Raising a lower bound with dressed operators: one C=N bond of guanidine with its N1–C–N4–H9 dihedral at 45°

Guanidine (CH₅N₃, SMILES NC(N)=N, with its heavy atoms numbered from the left), turned about its C–N4 bond so that the dihedral N1–C–N4–H9 is 45° (from 5°). Bond lengths in Å: C–N4 1.27. We keep 4 electrons in 4 localized RHF/6-31G orbitals, and freeze the other 28. Filled in the mean field: 1 = σ(C–N4), 2 = π(C–N4). Empty: 3 = π*(C–N4), 4 = σ*(C–N4).

Let a_p and b_p remove an up and a down electron from orbital p, and E_pq = a_p†a_q + b_p†b_q. Then H = Σ h_pq E_pq + ½ Σ (pq|rs) (E_pq E_rs − δ_qr E_ps) is defined by these rounded integrals, with h_pq = h_qp and (pq|rs) = (qp|rs) = (rs|pq). Any others are set to zero. That can drop small repulsion integrals, apart from their mean field, which we add to h. With that and the rounding, this H is only a model of the active space. Energies are in millihartree.
h11 = −2918, h22 = −2035, h33 = −1509, h44 = −1452, h12 = −6, h13 = 13, h14 = 174, h23 = 126, h24 = −44, h34 = 26
(11|11) = 816, (11|22) = 563, (11|33) = 522, (11|44) = 733, (22|22) = 552, (22|33) = 449, (22|44) = 545, (33|33) = 507, (33|44) = 528, (44|44) = 715
(12|12) = 66, (13|13) = 26, (14|14) = 163, (23|23) = 110, (24|24) = 31, (34|34) = 40
(11|12) = 17, (11|13) = −8, (11|14) = −42, (11|23) = −21, (11|24) = 24, (11|34) = 11, (22|12) = −11, (22|13) = 11, (22|14) = −72, (22|23) = −82, (22|24) = 13, (22|34) = 13, (33|12) = 17, (33|13) = 2, (33|14) = 31, (33|23) = 35, (33|24) = 14, (33|34) = 4, (44|12) = 15, (44|13) = −9, (44|14) = −39, (44|23) = −22, (44|24) = 15, (44|34) = 9
(12|13) = 2, (12|14) = 18, (12|23) = 27, (12|24) = −10, (12|34) = 39, (13|24) = 22, (13|34) = 13, (14|23) = 98, (14|24) = 9, (14|34) = −13, (23|24) = 10, (23|34) = −2

E₀ is the lowest energy of this finite-basis H for 4 electrons with total spin 0. ⟨H⟩ is linear in the moments γ_pq = ⟨E_pq⟩ and Γ(pq|rs) = ⟨E_pq E_rs⟩ − δ_qr γ_ps, the spin-free one- and two-electron reduced density matrices (RDMs). As H is real, we can take the state to be real, with γ_pq = γ_qp and Γ(pq|rs) = Γ(rs|pq) = Γ(qp|sr). Minimizing ⟨H⟩ over all values of the moments that meet a chosen set of necessary conditions is a semidefinite program, and gives a lower bound (the variational 2-RDM method, or bootstrap).

Our operators are the excitations E_pq, the triplet excitations M_pq = √6 b_p†a_q, the singlet pairs S_pq = b_q a_p + b_p a_q, the triplet pairs T_pq = √6 a_q a_p, the hole pairs S† and T†, and c_p = √2 a_p and c†. The square roots only clear fractions. Averaging a state over all directions of its spin leaves γ and Γ unchanged, so we always do so, for trial states too. Then γ and Γ determine the averages of our operators' products. Normal ordering gives
⟨E_pq†E_rs⟩ = δ_pr γ_qs + Γ(qp|rs)
⟨M_pq†M_rs⟩ = 3δ_pr γ_qs − Γ(qp|rs) − 2Γ(qs|rp)
⟨S_pq†S_rs⟩ = Γ(pr|qs) + Γ(ps|qr)
For holes, add 2δ_pq w_rs + 2δ_rs w_pq − δ_ps w_rq − δ_rq w_ps to each Γ(pq|rs), where w = δ − γ.

The N-representability conditions that we impose are:
- Sum rules, two for the number of electrons and one for the total spin: Σ γ_pp = 4, Σ_r Γ(pq|rr) = 3γ_pq and Σ_r Γ(pr|rq) = 0.
- Box bounds: 0 ≤ γ_pp ≤ 2, 0 ≤ Γ(pp|qq) ≤ 4, and any other γ is within ±1 and Γ within ±2.
- ⟨A†A⟩ ≥ 0 for each single operator A above.
- The square O†O has ⟨O†O⟩ ≥ 0 for every real combination O of the operators in a chosen basis, so that their moment matrix ⟨A†B⟩ is positive semidefinite. It has a block for each type of operator, and the constant 1 counts as type E. Complete blocks give the P (S, T), Q (S†, T†) and G (E, M) conditions.

This H is small enough to diagonalize, so we do that first. To make a trial state, we take the main kets of the exact lowest state, and optimize and round their amplitudes. This trial state, which we don't normalize, gives an upper bound. In its kets, pq creates the singlet pair a_p†b_q† + a_q†b_p†, and pp creates a_p†b_p†.
ψ = 500|11 22⟩ − 58|11 33⟩ − 27|22 44⟩ + 19|11 23⟩ − 15|14 23⟩ − 8|11 44⟩ + 8|12 34⟩ − 5|22 33⟩ + 5|33 44⟩ + 4|14 33⟩ − 3|11 24⟩
Its energy is U ≈ −6454.712, and its correlation energy, counted from its first ket, is 37. The orbitals hold 1.99, 1.96, 0.04 and 0.01 electrons. By the gap we mean U minus the lower bound, and by a gain or loss a rise or fall of the lower bound. We also solve with complete blocks beforehand, and use that bound and E₀ to judge our progress and decide when to stop.

We start with these operators in the basis:
Complete blocks: S, T
The bound is then −6734.0.

The solver's cost grows with the size of the moment matrix, so here we add dressed operators: fixed combinations of up to 6 terms, each of which takes only one row. To find candidates, we take the matrix that each block would have if it were complete, as 1 − θ times its value at the minimizer plus θ times its value in ψ. We search it for small submatrices with a negative eigenvalue, and round the lowest eigenvectors of the most promising. There are three ways to use each: imposing only its own square, adding it to the basis as one operator, so that it can mix with the others in its block, and adding each of its terms separately. Each way includes the one before. At each step we try each candidate as one operator, and keep the one that gains most. Afterwards we compare the three ways for the winner and a random sample of the others. Choices are made before rounding, and ties or very near ties are broken arbitrarily. Gains, losses and computed bounds follow from the rounded gaps, so a very small gain or loss shows as zero. Moments, matrix entries, weights and other diagnostics are each rounded from unrounded values, so they can disagree in the last digits, or show as zero when small. Numbers are computed in floating point unless they are called proved. Proved bounds are rounded outwards, and the windows between them come from the printed numbers, as do percentages. By the minimizer we mean the optimal moments, taken near their analytic centre if they aren't unique.

The dual solution is a certificate: it writes ⟨H⟩ as the bound plus nonnegative terms, such as weighted squares. A term's slack is its value in ψ, so the slacks add up to the gap and show where the bound, or ψ, falls short. In a tight certificate, an operator's square can therefore have a large weight only if the operator nearly annihilates ψ. A certificate's split into squares isn't unique, so squares that we quote in different places can come from different splits.

Step 1. The gap is 279.3. We try 8 candidates, and show 6.
Slack in each block or other part of the certificate, leaving out any that rounds to zero: S 232, T 47.
The off-diagonal moments that lower the minimizer's energy most, relative to ψ, are Γ(12|12) = −1.91 (0.00 in ψ; coefficient 66 in ⟨H⟩, counting every term with this moment), Γ(14|23) = −0.54 (−0.15 in ψ; coefficient 196 in ⟨H⟩) and γ23 = −0.14 (0.06 in ψ; coefficient 252 in ⟨H⟩).
The minimizer has Γ(12|12) = −1.91 (0.00 in ψ; coefficient 66 in ⟨H⟩), γ11 = 1.95, γ22 = 1.94, Γ(11|11) = 1.92 and Γ(22|22) = 1.91. For O = S11† + S22†,
⟨O†O⟩ = [4 − 4γ11 + 2Γ(11|11)] + [4 − 4γ22 + 2Γ(22|22)] + 4Γ(12|12) = 0.04 + 0.06 − 7.64 = −7.54, against 0.08 in ψ.
θ | O | ⟨O†O⟩ | in ψ | gain from its square | as one operator | as separate terms
0 | E12 + E21 − 0.4 E22 | −5.3 | 0.69 | 155.4 | 155.4 | 165.7
0.7 | E12 + E21 − 0.2 E22 | −4.7 | 0.22 | 147.7 | 147.7 | 165.7
0 | M12 − M21 | −11 | 0.1 | 128.7 | 128.7 | 129.3
0 | M11 − M12 | −8.1 | 0.04 | 68.0 | 68.0 | 68.0
0 | M12 + M22 | −8.1 | 0.05 | 67.8 | 67.8 | 68.0
0 | S11† + S22† | −7.5 | 0.08 | 127.9 | 127.9 | 128.3
We keep E12 + E21 − 0.4 E22. Since E21 puts an electron into the nearly full π(C–N4), it nearly annihilates ψ, and its square averages to only 0.037 there.

If a square averages to −v at the minimizer, forcing it up to zero should raise the bound by about kv²/2, where k is its stiffness. A new operator often gains more than that, since it allows other squares too. One extra solve gives the stiffness of every square: 1/k = gᵀ(∇²Φ)⁻¹g, where g is the gradient of that average with respect to the independent moments, and Φ = −μ Σ log det is the interior-point solver's barrier, summed over the blocks and scalar inequalities, at the central path's point with μ = gap/200. These estimates can be a poor guide, so we leave them out of a step's table if that has an estimate far above the gap.

Step 2. The gap is 123.9. We try 10 candidates, and show 6.
Slack by part: single operators 1, E 21, S 62, T 40.
Terms with most slack, taking at most one from each block: the square of T34 − 0.2 T23 − 0.18 T12 − 0.17 T24 + … with weight 202 has 30; the square of E12 + E21 − 0.4 E22 with weight 31 has 21; the square of S34 + 0.91 S23 + 0.49 S14 + 0.36 S12 + … with weight 94 has 20.
Off the diagonal, the energy is lowered most by Γ(14|23) = −0.55 (−0.15 in ψ; coefficient 196 in ⟨H⟩), γ23 = −0.13 (0.06 in ψ; coefficient 252 in ⟨H⟩), Γ(14|22) = 0.30 (−0.01 in ψ; coefficient −144 in ⟨H⟩) and Γ(11|12) = −0.86 (0.00 in ψ; coefficient 34 in ⟨H⟩).
The minimizer has Γ(11|12) = −0.86 (0.00 in ψ; coefficient 34 in ⟨H⟩), Γ(12|22) = 0.84 (0.00 in ψ; coefficient −22 in ⟨H⟩), γ11 = 1.94, γ12 = −0.01, γ22 = 1.88, Γ(11|11) = 1.88, Γ(11|22) = 3.74, Γ(12|21) = −1.85 and Γ(22|22) = 1.83. For O = E12 + 0.7 E11 − 0.7 E22,
⟨O†O⟩ = [γ22 + Γ(12|21)] + 0.49[γ11 + Γ(11|11)] + 0.49[γ22 + Γ(22|22)] + 1.4[γ12 + Γ(11|12)] − 1.4Γ(12|22) − 0.98Γ(11|22) = 0.03 + 1.87 + 1.82 − 1.22 − 1.18 − 3.67 = −2.35, against 0.05 in ψ.
θ | O | ⟨O†O⟩ | in ψ | k | kv²/2 | gain from its square | as one operator | as separate terms
0 | E11 + E12 − E22 + 0.8 E21 + 0.5 E23 | −6.3 | 0.11 | 0.74 | 15 | 7.8 | 8.5 | 44.8
0 | E12 + 0.7 E11 − 0.7 E22 | −2.4 | 0.05 | 3.5 | 10 | 6.2 | 7.5 | 25.9
0.7 | E11 + E12 − E22 + 0.8 E21 | −5.5 | 0.11 | 0.76 | 11 | 6.9 | 7.7 | 25.9
0 | M12 − 0.9 M23 | −1.6 | 0.09 | 17 | 22 | 10.7 | 10.7 | 12.0
0 | M12 − M13 | −1.1 | 0.04 | 27 | 16 | 11.0 | 11.0 | 12.0
0 | S11† + S12† | −3.3 | 0.02 | 1.6 | 8.7 | 6.0 | 6.0 | 6.0
We keep M12 − M13. Since M13 puts an electron into the nearly full σ(C–N4), it nearly annihilates ψ, and its square averages to only 0.014 there.

Step 3. The gap is 112.9. We try 13 candidates, and show 6.
The minimizer has Γ(12|32) = −0.26 (0.00 in ψ; coefficient 54 in ⟨H⟩), γ22 = 1.88, γ33 = 0.12, Γ(11|22) = 3.75, Γ(12|21) = −1.87, Γ(22|33) = 0.03 and Γ(23|32) = 0.02. For O = M12 − 0.8 M23,
⟨O†O⟩ = [3γ22 − 2Γ(11|22) − Γ(12|21)] + 0.64[3γ33 − 2Γ(22|33) − Γ(23|32)] + 4.8Γ(12|32) = 0.01 + 0.18 − 1.25 = −1.06, against 0.08 in ψ.
θ | O | ⟨O†O⟩ | in ψ | k | kv²/2 | gain from its square | as one operator | as separate terms
0 | E14 + 0.3 E32 | −0.15 | 0.11 | 1800 | 20 | 16.4 | 30.7 | 38.0
0 | M12 − 0.7 M21 − 0.4 M23 | −1.7 | 0.10 | 1.5 | 2.2 | 1.0 | 2.2 | 10.6
0 | M12 − 0.9 M21 | −1.7 | 0.12 | 0.91 | 1.3 | 0.7 | 1.4 | 2.3
0.7 | M12 − 0.8 M21 | −1.5 | 0.10 | 1.1 | 1.2 | 0.7 | 1.4 | 2.3
0 | M12 − 0.8 M23 | −1.1 | 0.08 | 17 | 10 | 4.8 | 6.5 | 7.7
0.7 | S11† + 0.9 S22† | −1.1 | 0.07 | 2.0 | 1.2 | 0.6 | 0.6 | 0.6
We keep E14 + 0.3 E32.

Step 4. The gap is 82.2. We try 13 candidates, and show 5.
Off the diagonal, the energy is lowered most by Γ(14|23) = −0.35 (−0.15 in ψ; coefficient 196 in ⟨H⟩), Γ(14|14) = −0.24 (−0.11 in ψ; coefficient 163 in ⟨H⟩), γ14 = −0.05 (−0.01 in ψ; coefficient 348 in ⟨H⟩) and Γ(23|23) = −0.36 (−0.23 in ψ; coefficient 110 in ⟨H⟩).
The minimizer has Γ(11|12) = −0.40 (0.00 in ψ; coefficient 34 in ⟨H⟩), Γ(12|22) = 0.40 (0.00 in ψ; coefficient −22 in ⟨H⟩), γ11 = 1.97, γ12 = −0.01, γ22 = 1.92, Γ(11|11) = 1.96, Γ(11|22) = 3.83, Γ(12|21) = −1.90 and Γ(22|22) = 1.90. For O = E12 + 0.7 E11 − 0.7 E22,
⟨O†O⟩ = [γ22 + Γ(12|21)] + 0.49[γ11 + Γ(11|11)] + 0.49[γ22 + Γ(22|22)] + 1.4[γ12 + Γ(11|12)] − 1.4Γ(12|22) − 0.98Γ(11|22) = 0.02 + 1.93 + 1.87 − 0.57 − 0.56 − 3.75 = −1.06, against 0.05 in ψ.
θ | O | ⟨O†O⟩ | in ψ | k | kv²/2 | gain from its square | as one operator | as separate terms
0 | E12 + 0.7 E11 − 0.7 E22 | −1.1 | 0.05 | 1.4 | 0.8 | 0.6 | 2.6 | 21.3
0 | E14 + 0.2 E32 | −0.027 | 0.037 | 31000 | 11 | 6.3 | 7.3 | 7.3
0 | M12 + M22 | −2.3 | 0.05 | 0.31 | 0.8 | 0.6 | 1.0 | 3.7
0 | M11 − M12 − M21 − M22 | −9.1 | 0.16 | 0.013 | 0.5 | 0.4 | 0.4 | 25.1
0 | S13† + 0.9 S22† | −0.58 | 0.050 | 46 | 7.7 | 3.4 | 3.4 | 4.0
We keep E14 + 0.2 E32.

Step 5. The gap is 74.9. We try 14 candidates, and show 5.
Terms with most slack: the square of E14 + 0.55 E12 + 0.55 E21 + 0.26 E32 + … with weight 92 has 25; the square of S44 + 0.44 S14 − 0.38 S24 − 0.29 S13 + … with weight 170 has 13; the square of T24 + 0.9 T34 − 0.82 T13 − 0.32 T23 + … with weight 40 has 8.
The minimizer has Γ(12|32) = −0.20 (0.00 in ψ; coefficient 54 in ⟨H⟩), γ11 = 1.96, γ22 = 1.91, γ33 = 0.09, Γ(11|33) = 0.13, Γ(13|31) = −0.08 and Γ(22|22) = 1.88. For O = S13† + 0.9 S22†,
⟨O†O⟩ = [2 − γ11 − γ33 + Γ(11|33) + Γ(13|31)] + 0.81[4 − 4γ22 + 2Γ(22|22)] + 3.6Γ(12|32) = 0.00 + 0.10 − 0.72 = −0.62, against 0.050 in ψ.
θ | O | ⟨O†O⟩ | in ψ | k | kv²/2 | gain from its square | as one operator | as separate terms
0.7 | E12 + 0.8 E21 + 0.7 E11 − 0.7 E22 + 0.5 E23 | −1.6 | 0.08 | 0.73 | 0.9 | 0.7 | 8.4 | 45.4
0 | E12 + 0.9 E23 | −0.23 | 0.049 | 130 | 3.4 | 2.6 | 9.2 | 18.3
0.7 | S11† + S12† | −0.78 | 0.020 | 0.62 | 0.2 | 0.2 | 0.2 | 0.2
0 | S13† + 0.9 S22† | −0.62 | 0.050 | 41 | 7.9 | 4.1 | 4.1 | 4.7
0.7 | S22† − 0.7 S12† + 0.6 S13† + 0.1 S33† | −1.1 | 0.01 | 1.5 | 0.9 | 0.7 | 0.7 | 8.5
We keep E12 + 0.9 E23.

Step 6. The gap is 65.7. We try 8 candidates, and show 4.
Slack by part: single operators 2, E 23, M 1, S 32, T 8.
The minimizer has Γ(12|22) = 0.86 (0.00 in ψ; coefficient −22 in ⟨H⟩), γ22 = 1.95, Γ(11|22) = 3.88, Γ(12|21) = −1.91 and Γ(22|22) = 1.92. For O = M12 + M22,
⟨O†O⟩ = [3γ22 − 2Γ(11|22) − Γ(12|21)] + [3γ22 − 3Γ(22|22)] − 6Γ(12|22) = 0.00 + 0.09 − 5.16 = −5.07, against 0.05 in ψ.
θ | O | ⟨O†O⟩ | in ψ | k | kv²/2 | gain from its square | as one operator | as separate terms
0 | E11 − E22 + 0.9 E12 + 0.9 E21 | −5.7 | 0.12 | 10 | 162 | 16.7 | 20.4 | 36.2
0 | M12 + M22 | −5.1 | 0.05 | 10 | 130 | 15.1 | 17.0 | 17.9
0 | M12 + M21 − 0.9 M11 + 0.9 M22 | −21 | 0.1 | 0.60 | 132 | 14.1 | 14.2 | 28.3
0 | S12† + 0.8 S11† − 0.8 S22† | −6.3 | 0.04 | 6.0 | 119 | 13.5 | 13.5 | 21.5
We keep E11 − E22 + 0.9 E12 + 0.9 E21. To see why E22 and E11 go together, note that E22|11 22⟩ = E11|11 22⟩. So this ket of ψ is annihilated by E22 − E11. Its square averages to 0.068 in ψ, against 3.9 for E22 alone.

Step 7. The gap is 45.3. We try 12 candidates, and show 5.
Terms with most slack: the square of S44 + 0.27 S33 − 0.23 S13 + 0.16 S11 + … with weight 212 has 11; the square of E14 + 0.35 E12 + 0.18 E23 + 0.18 E32 + … with weight 299 has 9.
Off the diagonal, the energy is lowered most by Γ(14|23) = −0.29 (−0.15 in ψ; coefficient 196 in ⟨H⟩), Γ(14|14) = −0.27 (−0.11 in ψ; coefficient 163 in ⟨H⟩), Γ(12|12) = −0.31 (0.00 in ψ; coefficient 66 in ⟨H⟩) and Γ(14|32) = −0.05 (0.03 in ψ; coefficient 196 in ⟨H⟩).
The minimizer has Γ(12|12) = −0.31 (0.00 in ψ; coefficient 66 in ⟨H⟩). For A = M12, B = M21, C = M23 and D = M32,
⟨A†A⟩ = 3γ22 − 2Γ(11|22) − Γ(12|21) = 0
⟨A†B⟩ = −3Γ(12|12) = 0.92, ⟨B†B⟩ = 3γ11 − 2Γ(11|22) − Γ(12|21) = 0.05
⟨A†C⟩ = −3Γ(12|32) = −0.30, ⟨B†C⟩ = 3γ13 − Γ(12|23) − 2Γ(13|22) = 0.22, ⟨C†C⟩ = 3γ33 − 2Γ(22|33) − Γ(23|32) = 0.13
⟨A†D⟩ = −Γ(12|23) − 2Γ(13|22) = 0.32, ⟨B†D⟩ = −3Γ(12|32) = −0.30, ⟨C†D⟩ = −3Γ(23|23) = 0.96, ⟨D†D⟩ = 3γ22 − 2Γ(22|33) − Γ(23|32) = 5.79
So O = A − B + 0.5C − 0.2D has ⟨O†O⟩ = −2.5, against 0.26 in ψ.
θ | O | ⟨O†O⟩ | in ψ | k | kv²/2 | gain from its square | as one operator | as separate terms
0.7 | E12 + 0.9 E21 | −0.46 | 0.051 | 100 | 11 | 5.9 | 8.0 | 15.8
0 | M12 − M21 | −1.8 | 0.14 | 7.2 | 12 | 7.2 | 7.3 | 7.4
0 | M12 − M21 + 0.5 M23 − 0.2 M32 | −2.5 | 0.26 | 3.9 | 12 | 8.6 | 8.7 | 11.8
0 | S11† + S22† | −1.1 | 0.08 | 16 | 10 | 6.7 | 6.7 | 6.7
0 | S22† + 0.9 S11† − 0.5 S13† + 0.1 S33† | −1.5 | 0.02 | 12 | 14 | 9.2 | 9.2 | 11.4
We keep S22† + 0.9 S11† − 0.5 S13† + 0.1 S33†. Note that S22†|11 33⟩ = S33†|11 22⟩. These kets have amplitudes −58 and 500 in ψ, so they cancel in S22† + 0.12 S33†. Its square averages to 0.0016 in ψ, against 0.054 for S22† alone.

Step 8. The gap is 36.1. We try 15 candidates, and show 5.
The minimizer has Γ(11|24) = 0.11 (−0.02 in ψ; coefficient 48 in ⟨H⟩) and Γ(22|24) = −0.06 (−0.01 in ψ; coefficient 26 in ⟨H⟩). For A = E24, B = E11 and C = E22,
⟨A†A⟩ = γ44 + Γ(24|42) = 0.01
⟨A†B⟩ = Γ(11|24) = 0.11, ⟨B†B⟩ = γ11 + Γ(11|11) = 3.90
⟨A†C⟩ = γ24 + Γ(22|24) = −0.04, ⟨B†C⟩ = Γ(11|22) = 3.89, ⟨C†C⟩ = γ22 + Γ(22|22) = 3.88
So O = A − 0.7B + 0.7C has ⟨O†O⟩ = −0.20, against 0.034 in ψ.
θ | O | ⟨O†O⟩ | in ψ | k | kv²/2 | gain from its square | as one operator | as separate terms
0 | E24 − 0.7 E11 + 0.7 E22 | −0.20 | 0.034 | 200 | 4.0 | 2.5 | 5.7 | 7.1
0.7 | E14 + 0.9 E23 + 0.2 E32 + 0.2 E41 | −0.25 | 0.021 | 520 | 16 | 13.0 | 22.8 | 24.5
0 | M24 + 0.6 M11 + 0.6 M12 − 0.6 M22 + 0.4 M13 | −0.84 | 0.053 | 13 | 4.6 | 3.4 | 3.7 | 5.0
0 | M12 + 0.8 M14 | −0.30 | 0.035 | 91 | 4.1 | 2.6 | 3.4 | 3.5
0 | S14† − S22† | −0.28 | 0.067 | 17 | 0.7 | 0.7 | 0.9 | 1.5
We keep E14 + 0.9 E23 + 0.2 E32 + 0.2 E41. Note that E23|11 33⟩ = E32|11 22⟩. These kets have amplitudes −58 and 500 in ψ, so they cancel in E23 + 0.12 E32. Its square averages to 0.017 in ψ, against 0.044 for E23 alone.

Step 9. The gap is 13.32. We try 14 candidates, and show 6.
Slack by part: single operators 0.2, E 2.2, M 0.1, S 8.3, S† 0.2, T 2.3.
Off the diagonal, the energy is lowered most by Γ(14|14) = −0.18 (−0.11 in ψ; coefficient 163 in ⟨H⟩), Γ(22|23) = 0.13 (0.07 in ψ; coefficient −164 in ⟨H⟩), Γ(23|23) = −0.29 (−0.23 in ψ; coefficient 110 in ⟨H⟩) and Γ(14|22) = 0.023 (−0.006 in ψ; coefficient −144 in ⟨H⟩).
The minimizer has Γ(12|14) = 0.06 (0.00 in ψ; coefficient 36 in ⟨H⟩). For A = S11†, B = S24† and C = S44†,
⟨A†A⟩ = 4 − 4γ11 + 2Γ(11|11) = 0.02
⟨A†B⟩ = 2Γ(12|14) = 0.12, ⟨B†B⟩ = 2 − γ22 − γ44 + Γ(22|44) + Γ(24|42) = 0.04
⟨A†C⟩ = 2Γ(14|14) = −0.36, ⟨B†C⟩ = −2γ24 + 2Γ(24|44) = 0.03, ⟨C†C⟩ = 4 − 4γ44 + 2Γ(44|44) = 3.96
So O = A − 0.8B + 0.1C has ⟨O†O⟩ = −0.18, against 0.026 in ψ.
θ | O | ⟨O†O⟩ | in ψ | k | kv²/2 | gain from its square | as one operator | as separate terms
0 | E14 − E21 − E24 + 0.9 E12 − 0.6 E23 | −0.31 | 0.039 | 23 | 1.1 | 1.14 | 2.14 | 6.68
0.7 | E24 − 0.8 E12 − 0.7 E14 + 0.7 E21 − 0.6 E13 + 0.5 E23 | −0.26 | 0.021 | 43 | 1.5 | 1.32 | 2.82 | 6.85
0.7 | E24 − 0.7 E12 + 0.3 E21 | −0.084 | 0.0082 | 170 | 0.60 | 0.51 | 3.11 | 6.68
0.7 | M12 + M24 | −0.31 | 0.039 | 10 | 0.48 | 0.41 | 0.51 | 0.53
0.7 | S22† − 0.9 S14† + 0.1 S33† | −0.20 | 0.013 | 30 | 0.60 | 0.48 | 0.56 | 1.12
0 | S11† − 0.8 S24† + 0.1 S44† | −0.18 | 0.026 | 77 | 1.2 | 1.10 | 1.62 | 1.79
We keep E24 − 0.7 E12 + 0.3 E21.

Step 10. The gap is 10.21. We try 13 candidates, and show 5.
Terms with most slack: the square of S44 − 0.48 S24 + 0.43 S33 − 0.3 S23 + … with weight 104 has 2.3; the square of E14 + 0.74 E23 + 0.33 E24 + 0.32 E21 + … with weight 162 has 1.3; the square of T23 − 0.74 T14 + 0.64 T24 + 0.28 T13 + … with weight 69 has 0.8.
The minimizer has Γ(11|13) = −0.08 (0.00 in ψ; coefficient −16 in ⟨H⟩) and γ13 = −0.028 (0.000 in ψ; coefficient 26 in ⟨H⟩). For A = E13, B = E11, C = E22 and D = E33,
⟨A†A⟩ = γ33 + Γ(13|31) = 0
⟨A†B⟩ = γ13 + Γ(11|13) = −0.111, ⟨B†B⟩ = γ11 + Γ(11|11) = 3.95
⟨A†C⟩ = Γ(13|22) = −0.009, ⟨B†C⟩ = Γ(11|22) = 3.88, ⟨C†C⟩ = γ22 + Γ(22|22) = 3.88
⟨A†D⟩ = Γ(13|33) = 0.01, ⟨B†D⟩ = Γ(11|33) = 0.09, ⟨C†D⟩ = Γ(22|33) = 0.01, ⟨D†D⟩ = γ33 + Γ(33|33) = 0.10
So O = A + 0.6B − 0.6C − 0.4D has ⟨O†O⟩ = −0.13, against 0.009 in ψ.
θ | O | ⟨O†O⟩ | in ψ | k | kv²/2 | gain from its square | as one operator | as separate terms
0 | E13 + 0.6 E11 − 0.6 E22 − 0.4 E33 | −0.13 | 0.009 | 250 | 2.1 | 1.75 | 2.08 | 3.33
0 | E13 + 0.6 E11 − 0.6 E22 | −0.10 | 0.025 | 300 | 1.5 | 1.32 | 1.87 | 2.47
0.7 | E13 + 0.6 E11 − 0.6 E22 − 0.5 E33 + 0.3 E44 | −0.14 | 0.004 | 230 | 2.3 | 1.82 | 2.14 | 3.69
0 | S11† + 0.7 S13† + 0.7 S22† + 0.1 S33† + 0.1 S44† | −0.33 | 0.008 | 48 | 2.6 | 2.72 | 2.93 | 3.16
0 | S11† + 0.9 S13† + 0.8 S22† + 0.1 S33† | −0.37 | 0.023 | 33 | 2.3 | 2.27 | 2.30 | 2.66
We keep S11† + 0.7 S13† + 0.7 S22† + 0.1 S33† + 0.1 S44†. Note that S11†|22 44⟩ = S44†|11 22⟩. These kets have amplitudes −27 and 500 in ψ, so they cancel in S11† + 0.054 S44†. Its square averages to 0.00048 in ψ, against 0.012 for S11† alone.

Step 11. The gap is 7.28. We try 14 candidates, and show 5.
Terms with most slack: the square of E23 + 0.94 E14 + 0.66 E24 + 0.44 E21 + … with weight 121 has 1.6; the square of S24 + 0.42 S14 + 0.27 S34 − 0.22 S44 + … with weight 132 has 1.4.
The minimizer has Γ(12|13) = 0.034 (0.001 in ψ; coefficient 4 in ⟨H⟩). For A = S11†, B = S23†, C = S24† and D = S44†,
⟨A†A⟩ = 4 − 4γ11 + 2Γ(11|11) = 0.013
⟨A†B⟩ = 2Γ(12|13) = 0.067, ⟨B†B⟩ = 2 − γ22 − γ33 + Γ(22|33) + Γ(23|32) = 0.02
⟨A†C⟩ = 2Γ(12|14) = 0.04, ⟨B†C⟩ = −γ34 + Γ(22|34) + Γ(23|42) = 0.01, ⟨C†C⟩ = 2 − γ22 − γ44 + Γ(22|44) + Γ(24|42) = 0.03
⟨A†D⟩ = 2Γ(14|14) = −0.30, ⟨B†D⟩ = 2Γ(24|34) = −0.01, ⟨C†D⟩ = −2γ24 + 2Γ(24|44) = 0.03, ⟨D†D⟩ = 4 − 4γ44 + 2Γ(44|44) = 3.96
So O = A − 0.7B − 0.3C + 0.1D has ⟨O†O⟩ = −0.11, against 0.017 in ψ.
θ | O | ⟨O†O⟩ | in ψ | k | kv²/2 | gain from its square | as one operator | as separate terms
0 | E13 − 0.8 E21 − 0.6 E11 + 0.6 E22 − 0.5 E34 + 0.4 E33 | −0.10 | 0.019 | 37 | 0.19 | 0.20 | 0.57 | 3.03
0.7 | E13 − 0.7 E34 − 0.6 E21 − 0.4 E11 + 0.4 E22 + 0.3 E33 | −0.076 | 0.0060 | 69 | 0.20 | 0.21 | 0.52 | 3.03
0 | M12 − 0.6 M11 + 0.6 M21 + 0.5 M22 + 0.4 M14 | −0.18 | 0.064 | 26 | 0.42 | 0.19 | 0.19 | 0.47
0.7 | M12 − 0.6 M11 + 0.3 M21 + 0.3 M43 | −0.11 | 0.023 | 85 | 0.51 | 0.21 | 0.22 | 0.73
0 | S11† − 0.7 S23† − 0.3 S24† + 0.1 S44† | −0.11 | 0.017 | 16 | 0.10 | 0.09 | 0.15 | 0.57
We keep E13 − 0.8 E21 − 0.6 E11 + 0.6 E22 − 0.5 E34 + 0.4 E33. The sum E22 + E33 counts the electrons in π(C–N4) and π*(C–N4) together, and that number fluctuates much less than its parts: its variance is 0.0015 in ψ, against 0.062 for E33 alone.

Step 12. The gap is 6.71. We try 15 candidates, and show 5.
Slack by part: single operators 0.2, E 1.9, M 0.1, S 3.3, T 1.2.
The minimizer has Γ(22|23) = 0.12 (0.07 in ψ; coefficient −164 in ⟨H⟩) and Γ(12|13) = −0.015 (0.001 in ψ; coefficient 4 in ⟨H⟩). For A = S23†, B = S11† and C = S22†,
⟨A†A⟩ = 2 − γ22 − γ33 + Γ(22|33) + Γ(23|32) = 0.017
⟨A†B⟩ = 2Γ(12|13) = −0.029, ⟨B†B⟩ = 4 − 4γ11 + 2Γ(11|11) = 0.03
⟨A†C⟩ = −2γ23 + 2Γ(22|23) = 0.052, ⟨B†C⟩ = 2Γ(12|12) = 0.01, ⟨C†C⟩ = 4 − 4γ22 + 2Γ(22|22) = 0.08
So O = A + 0.6B − 0.5C has ⟨O†O⟩ = −0.045, against 0.013 in ψ.
θ | O | ⟨O†O⟩ | in ψ | k | kv²/2 | gain from its square | as one operator | as separate terms
0.7 | E13 + 0.9 E12 + 0.5 E43 | −0.025 | 0.0034 | 960 | 0.30 | 0.23 | 0.34 | 1.98
0 | M22 + 0.9 M12 − 0.7 M13 − 0.6 M11 + 0.5 M21 + 0.5 M23 | −0.21 | 0.075 | 15 | 0.33 | 0.24 | 0.32 | 0.64
0 | S23† + 0.6 S11† − 0.5 S22† | −0.045 | 0.013 | 140 | 0.14 | 0.24 | 0.35 | 0.48
0 | S23† + 0.7 S12† − 0.6 S22† | −0.043 | 0.016 | 650 | 0.60 | 0.55 | 0.66 | 0.71
0 | S23† − 0.6 S22† | −0.016 | 0.014 | 1200 | 0.15 | 0.14 | 0.34 | 0.39
We keep S23† + 0.7 S12† − 0.6 S22†.

Step 13. The gap is 6.05. We try 14 candidates, and show 6.
The minimizer has Γ(12|34) = −0.029 (−0.021 in ψ; coefficient 78 in ⟨H⟩). For A = E34 and B = E21,
⟨A†A⟩ = γ44 + Γ(34|43) = 0.0157
⟨A†B⟩ = Γ(12|34) = −0.0293, ⟨B†B⟩ = γ11 + Γ(12|21) = 0.041
So O = A + 0.7B has ⟨O†O⟩ = −0.0052, against 0.0032 in ψ.
θ | O | ⟨O†O⟩ | in ψ | k | kv²/2 | gain from its square | as one operator | as separate terms
0.7 | E12 + 0.6 E13 + 0.6 E24 + 0.5 E43 | −0.017 | 0.0019 | 1200 | 0.17 | 0.17 | 0.40 | 1.85
0.7 | E12 + 0.6 E24 + 0.6 E43 | −0.011 | 0.0014 | 1200 | 0.07 | 0.09 | 0.42 | 0.97
0 | E34 + 0.7 E21 | −0.0052 | 0.0032 | 5500 | 0.07 | 0.10 | 0.16 | 0.63
0 | M22 − 0.7 M11 − 0.6 M44 + 0.5 M12 + 0.4 M23 + 0.3 M21 | −0.078 | 0.036 | 12 | 0.04 | 0.04 | 0.05 | 0.19
0.7 | M22 + 0.7 M23 + 0.7 M33 + 0.3 M12 − 0.07 M32 | −0.032 | 0.0078 | 180 | 0.09 | 0.10 | 0.10 | 0.17
0 | S12† − 0.6 S22† + 0.4 S13† − 0.1 S33† + 0.1 S34† | −0.031 | 0.0084 | 140 | 0.07 | 0.07 | 0.21 | 0.61
We keep E12 + 0.6 E24 + 0.6 E43.

Step 14. The gap is 5.63. We try 13 candidates, and show 5.
θ | O | ⟨O†O⟩ | in ψ | k | kv²/2 | gain from its square | as one operator | as separate terms
0.7 | E23 − 0.9 E13 − 0.6 E24 + 0.12 E32 + 0.07 E41 − 0.05 E22 | −0.016 | 0.0020 | 3800 | 0.49 | 0.46 | 0.67 | 1.43
0 | E23 − 0.6 E13 + 0.14 E32 + 0.1 E41 − 0.05 E22 | −0.0092 | 0.0048 | 8200 | 0.35 | 0.31 | 0.52 | 1.43
0 | M12 − 0.5 M11 + 0.5 M22 − 0.5 M44 + 0.4 M21 + 0.2 M43 | −0.043 | 0.032 | 58 | 0.05 | 0.05 | 0.06 | 0.20
0 | M12 + M22 + 0.6 M33 + 0.4 M21 | −0.037 | 0.037 | 58 | 0.04 | 0.04 | 0.04 | 0.08
0 | S22† − 0.6 S12† + 0.14 S33† | −0.015 | 0.0066 | 590 | 0.07 | 0.06 | 0.23 | 0.34
We keep E23 − 0.9 E13 − 0.6 E24 + 0.12 E32 + 0.07 E41 − 0.05 E22.

Step 15. The gap is 4.96. We try 12 candidates, and show 6.
θ | O | ⟨O†O⟩ | in ψ | k | kv²/2 | gain from its square | as one operator | as separate terms
0 | E24 + 0.8 E13 + 0.4 E21 + 0.4 E34 + 0.1 E31 + 0.04 E42 | −0.010 | 0.020 | 3300 | 0.17 | 0.17 | 0.66 | 1.89
0 | E13 + 0.9 E24 + 0.05 E31 + 0.04 E42 | −0.010 | 0.0091 | 6100 | 0.31 | 0.24 | 0.76 | 1.33
0 | E13 + 0.9 E24 + 0.04 E42 | −0.0050 | 0.0037 | 15000 | 0.19 | 0.18 | 0.59 | 1.14
0 | M14 + M23 − 0.2 M32 − 0.1 M41 | −0.051 | 0.033 | 440 | 0.57 | 0.44 | 0.48 | 0.72
0.7 | S12† − 0.7 S22† + 0.2 S11† − 0.1 S33† + 0.07 S34† | −0.020 | 0.0024 | 510 | 0.10 | 0.10 | 0.36 | 0.91
0.7 | S12† − 0.7 S22† − 0.1 S33† + 0.07 S34† | −0.019 | 0.0025 | 810 | 0.15 | 0.13 | 0.33 | 0.56
We keep E13 + 0.9 E24 + 0.05 E31 + 0.04 E42.

Step 16. The gap is 4.20. We try 14 candidates, and show 6.
Slack by part: E 1.41, S 1.50, S† 0.53, T 0.76.
θ | O | ⟨O†O⟩ | in ψ | k | kv²/2 | gain from its square | as one operator | as separate terms
0 | E12 + 0.8 E11 − 0.8 E22 − 0.7 E33 + 0.6 E44 + 0.5 E43 | −0.020 | 0.0055 | 800 | 0.16 | 0.16 | 0.73 | 1.40
0.7 | M14 + 0.7 M23 − 0.1 M32 − 0.07 M41 | −0.020 | 0.0006 | 1600 | 0.32 | 0.31 | 0.32 | 0.44
0 | M12 + 0.6 M22 − 0.4 M13 + 0.4 M43 | −0.022 | 0.022 | 670 | 0.16 | 0.18 | 0.19 | 0.21
0 | M12 + M22 + 0.3 M23 + 0.3 M43 + 0.2 M21 | −0.036 | 0.031 | 190 | 0.12 | 0.13 | 0.17 | 0.33
0 | S11† + 0.5 S12† + 0.07 S44† | −0.011 | 0.0034 | 1900 | 0.11 | 0.12 | 0.22 | 0.31
0.7 | S12† + 0.9 S11† − 0.6 S22† − 0.06 S33† + 0.06 S34† + 0.05 S44† | −0.031 | 0.0011 | 260 | 0.12 | 0.14 | 0.26 | 0.81
We keep E12 + 0.8 E11 − 0.8 E22 − 0.7 E33 + 0.6 E44 + 0.5 E43. The sum E11 + E44 counts the electrons in σ(C–N4) and σ*(C–N4) together, and that number fluctuates much less than its parts: its variance is 0.0015 in ψ, against 0.019 for E44 alone.

Step 17. The gap is 3.47. We try 13 candidates, and show 5.
Terms with most slack: the square of S24 − 0.28 S13 − 0.15 S23 + 0.11 S44 + … with weight 165 has 1.0; the square of E14 + 0.61 E23 + 0.25 E24 + 0.15 E32 + … with weight 344 has 0.6; the square of T23 + 0.84 T24 + 0.41 T13 − 0.33 T14 + … with weight 32 has 0.31.
θ | O | ⟨O†O⟩ | in ψ | k | kv²/2 | gain from its square | as one operator | as separate terms
0 | E34 + 0.6 E21 + 0.5 E13 + 0.03 E31 | −0.0025 | 0.0020 | 9800 | 0.03 | 0.03 | 0.20 | 0.73
0.7 | M14 + 0.9 M23 − 0.13 M32 − 0.08 M41 | −0.032 | 0.0021 | 820 | 0.42 | 0.36 | 0.42 | 0.55
0 | M23 + 0.9 M14 + 0.4 M22 − 0.3 M13 − 0.14 M32 − 0.1 M41 | −0.048 | 0.013 | 570 | 0.66 | 0.54 | 0.58 | 1.18
0 | M14 − 0.07 M41 − 0.03 M32 | −0.0032 | 0.0028 | 9600 | 0.05 | 0.06 | 0.06 | 0.07
0.7 | S22† − 0.8 S12† − 0.4 S23† + 0.1 S33† − 0.05 S34† | −0.012 | 0.0017 | 1200 | 0.09 | 0.07 | 0.10 | 0.17
We keep M23 + 0.9 M14 + 0.4 M22 − 0.3 M13 − 0.14 M32 − 0.1 M41. Note that M14|22 44⟩ = −M41|11 22⟩. These kets have amplitudes −27 and 500 in ψ, so they cancel in M14 − 0.054 M41. Its square averages to 0.0016 in ψ, against 0.019 for M14 alone.

Step 18. The gap is 2.890. We try 10 candidates, and show 6.
Slack by part: E 1.16, M 0.33, S 1.16, S† 0.04, T 0.20.
θ | O | ⟨O†O⟩ | in ψ | k | kv²/2 | gain from its square | as one operator | as separate terms
0.7 | E12 − E34 + 0.7 E43 − 0.6 E21 − 0.03 E31 − 0.03 E42 | −0.0053 | 0.00056 | 9100 | 0.13 | 0.098 | 0.317 | 0.808
0 | E24 + 0.5 E11 − 0.5 E22 − 0.5 E33 + 0.3 E44 + 0.02 E42 | −0.0042 | 0.0026 | 13000 | 0.11 | 0.104 | 0.244 | 0.808
0 | M14 − 0.06 M41 | −0.0048 | 0.0018 | 8000 | 0.092 | 0.087 | 0.273 | 0.351
0.7 | M14 − 0.1 M12 − 0.06 M41 − 0.02 M32 | −0.0071 | 0.00069 | 9000 | 0.23 | 0.197 | 0.283 | 0.440
0 | S11† − 0.2 S13† + 0.06 S44† | −0.011 | 0.0009 | 6200 | 0.38 | 0.286 | 0.429 | 0.494
0 | S11† + 0.06 S44† | −0.010 | 0.0006 | 5500 | 0.28 | 0.228 | 0.376 | 0.425
We keep S11† − 0.2 S13† + 0.06 S44†.

With 18 dressed operators, the bound is −6457.173 and the gap is 2.461. We stop here to keep the program small. The operators' squares alone would leave a gap of 23.68, and their separate terms (30 operators) would leave 0.948.
For comparison, a greedy search with up to 18 plain operators picks these, with the gap after each: M12 and M21 → 150.0; M22 → 98.7; M23 → 80.7; E14, E23 and E32 → 39.0; E41 → 25.60; M24 → 19.54; E12 → 14.94; E33 → 11.72; E11, E21 and E22 → 7.60; E34 → 6.41; E24 → 5.88; E13 → 5.49; E31 → 4.94.

Completing every block, which gives all of P, Q and G, would leave a gap of 0.871. Adding the T1 and T2 conditions as well, ⟨O†O + OO†⟩ ≥ 0 for every cubic O, would leave 0.167.

The sum-of-squares certificate for the conditions that we chose, rounded to rational numbers and verified in exact arithmetic, proves E₀ ≥ −6457.173. These are some of its main squares:
weight | operator | slack
579 | E14 − 0.15 E24 + 0.15 E23 + 0.1 E12 + … | 0.25
126 | S44 + 0.18 S33 + 0.17 S34 + 0.15 S14 + … | 0.17
116 | E23 + 0.81 E24 + 0.6 E14 + 0.46 E13 + … | 0.29
103 | S34 + 0.24 S13 + 0.17 S33 − 0.08 S24 + … | 0.10
63 | S24 + 0.35 S33 − 0.26 S13 + 0.24 S23 + … | 0.36
12 | S23 + 0.96 S33 + 0.52 S14 + 0.07 S22 + … | 0.08

With the trial state, we have proved −6457.173 ≤ E₀ ≤ −6454.711, a window of 2.462, or 6.7% of ψ's correlation energy. Our earlier diagonalization gave E₀ ≈ −6454.877, so the lower bound is off by 2.296 and the upper by 0.166.